Finite-size gap criteria for a spin-1 chain with a polarized valence bond

On an infinite chain with the spin-1 states |+⟩, |0⟩, |−⟩, Ω has amplitudes ⋯A(s₁)A(s₂)⋯, where
A(+) = [[0,1], [0,0]]
A(0) = [[1,0], [0,3]]
A(−) = [[0,0], [−1,0]]
In H = Σhᵢ, each h projects 2 adjacent sites on the kernel of their density matrix in Ω. Bound the bulk gap Δ.

All bounds are rounded outwards (lower ones down, upper ones up). The percentage width comes from the printed bounds, as does the percentage after “at least”, which is rounded down.

The entries of A(s₁)A(s₂) give the 2-site states that occur in Ω:
(1,1): −|+−⟩ + |00⟩
(1,2): 3|+0⟩ + |0+⟩
(2,1): −3|0−⟩ − |−0⟩
(2,2): 9|00⟩ − |−+⟩
They span 4 of 9 dimensions. Products of length 2 span all 2×2 matrices and 3 sites have exactly 4 zero-energy states. So on any longer stretch those differ only by their end indices, and Ω is the infinite chain's only one. The range of h is the orthogonal complement, spanned by these orthogonal vectors (squared norms in brackets):
φ₁ = |++⟩ (1)
φ₂ = |−−⟩ (1)
φ₃ = |+0⟩ − 3|0+⟩ (10)
φ₄ = |+−⟩ + |00⟩ + 9|−+⟩ (83)
φ₅ = |0−⟩ − 3|−0⟩ (10)

H² is H plus anticommutators, and only those of overlapping terms can be negative. Projectors obey {h₁,h₂} ≥ −c(h₁ + h₂), where c² is the largest eigenvalue x < 1 of h₁h₂. Its distinct blocks with such an x above 0, with the inner products of the unnormalized vectors:
φ₁|0⟩, φ₃|+⟩ against |0⟩φ₁, |+⟩φ₃: [[0,1], [−3,−3]]; (100x − 9)(x − 1) = 0; x = 9/100
φ₁|−⟩, φ₃|0⟩, φ₄|+⟩ against |−⟩φ₁, |0⟩φ₃, |+⟩φ₄: [[0,0,1], [0,−3,1], [9,−3,9]]; (6889x − 81)(100x − 9)(x − 1) = 0; x = 9/100
φ₃|−⟩, φ₄|0⟩, φ₅|+⟩ against |−⟩φ₃, |0⟩φ₄, |+⟩φ₅: [[0,−3,1], [9,1,−3], [9,9,0]]; x = 0.0201
So c ≤ 0.3: H² ≥ (1 − 2c)H gives Δ ≥ 2/5.

Finite-size criteria. Let εₘ be the least nonzero level of m consecutive terms. Here ε₂ ≥ 7/10, so for weights wⱼ the translates of (Σwⱼhⱼ)² sum to at least ε₂(Σwⱼ)²H/2, by Cauchy–Schwarz. That sum counts the products of terms n apart with weight qₙ = Σwⱼwⱼ₊ₙ. Compared with q₁H², it lacks only products of commuting terms, which are ≥ 0, and h² = h bounds its excess.
Knabe's flat weights: w = (1, 1), q = (2, 1), so H² + H ≥ (2²/2)·7/10H, and Δ ≥ 2/5.

The transfer map E(X) = ΣA(s)XA(s)ᵀ is [[1,1], [1,9]] on X₁₁,X₂₂ and 3 on X₁₂ (likewise transposed). From (x − 3)²(x² − 10x + 8) = 0 its top eigenvalue is λ = 5 + √17, with left eigenvector L = diag(1, 8.123) and right R = diag(1, 8.123). The next in modulus is 3, so the correlation length is 0.899.

Upper bound. Superpose, with phases zˣ = e^(ikx), the states in which site x has B in place of A, where B(+) = e₂₂, B(0) = 0, B(−) = 0 in matrix units eᵢⱼ. A term of H feels only the copies with B under it, and each φ with N ≠ 0 contributes (from unrounded λ, L and R, here and below):
φ | N = ⟨φ|BA + zAB⟩ | tr(N†LNR)/‖φ‖²
φ₁ | ze₁₂ | 8.1231
φ₃ | (3−9z)e₂₂ | 593.86 − 356.32 cos k
φ₄ | −e₂₁ | 0.097869
The sum 602.08 − 356.32 cos k, over λ²tr(LR) = 5575.2, is the energy per site: 0.04408 at k = 0. Copies 0,1,2,3 sites apart overlap by 0.108, 0, 0, 0, and the Fourier sum of all overlaps is the squared norm per site, 0.1080. So Δ ≤ 0.409. The single mode Σₓe^(ikx)(Oₓ − ⟨O⟩)Ω with O = |+⟩⟨0| and k = 0 gives 0.416. Optimizing B on 1, 2, 3, 4, 5 sites (8, 24, 72, 216, 648 parameters, 2 s) gives Δ ≤ 0.40608, 0.40580, 0.40578, 0.40578, 0.40578 at k = 0.

The lower bounds from each length follow. A semidefinite program also finds a γ for which H² − γH splits into positive m-term pieces and positive distant products, so Δ ≥ γ.
m | largest matrix | εₘ ≥ | Knabe | unknowns in the program | γ | seconds
2 | 7 | 7/10 | 2/5 | 5 | 0.4000 | 0.03
3 | 19 | 0.5774 | 0.3661 | 59 | 0.40487 | 0.08
4 | 51 | 0.5175 | 0.356 | 525 | 0.40558 | 0.3
5 | 141 | 0.4842 | 0.355 | – | not run | 0.06
6 | 393 | 0.4637 | 0.356 | – | not run | 0.4

So 0.40558 ≤ Δ ≤ 0.40578, a width of 0.049% of the upper bound. The level ε₆ exceeds Δ by at least 14%.

Multiplying A(0) by t and rebuilding h gives these brackets, from γ on 4 terms and B on 4 sites:
t | correlation length | Δ
1/3 | 0.894 | 0.385 to 0.387
1/2 | 0.789 | 0.469 to 0.470
1 | 0.899 | 0.405 to 0.406
2 | 0.910 | 0.400 to 0.401
3 | 0.910 | 0.400 to 0.401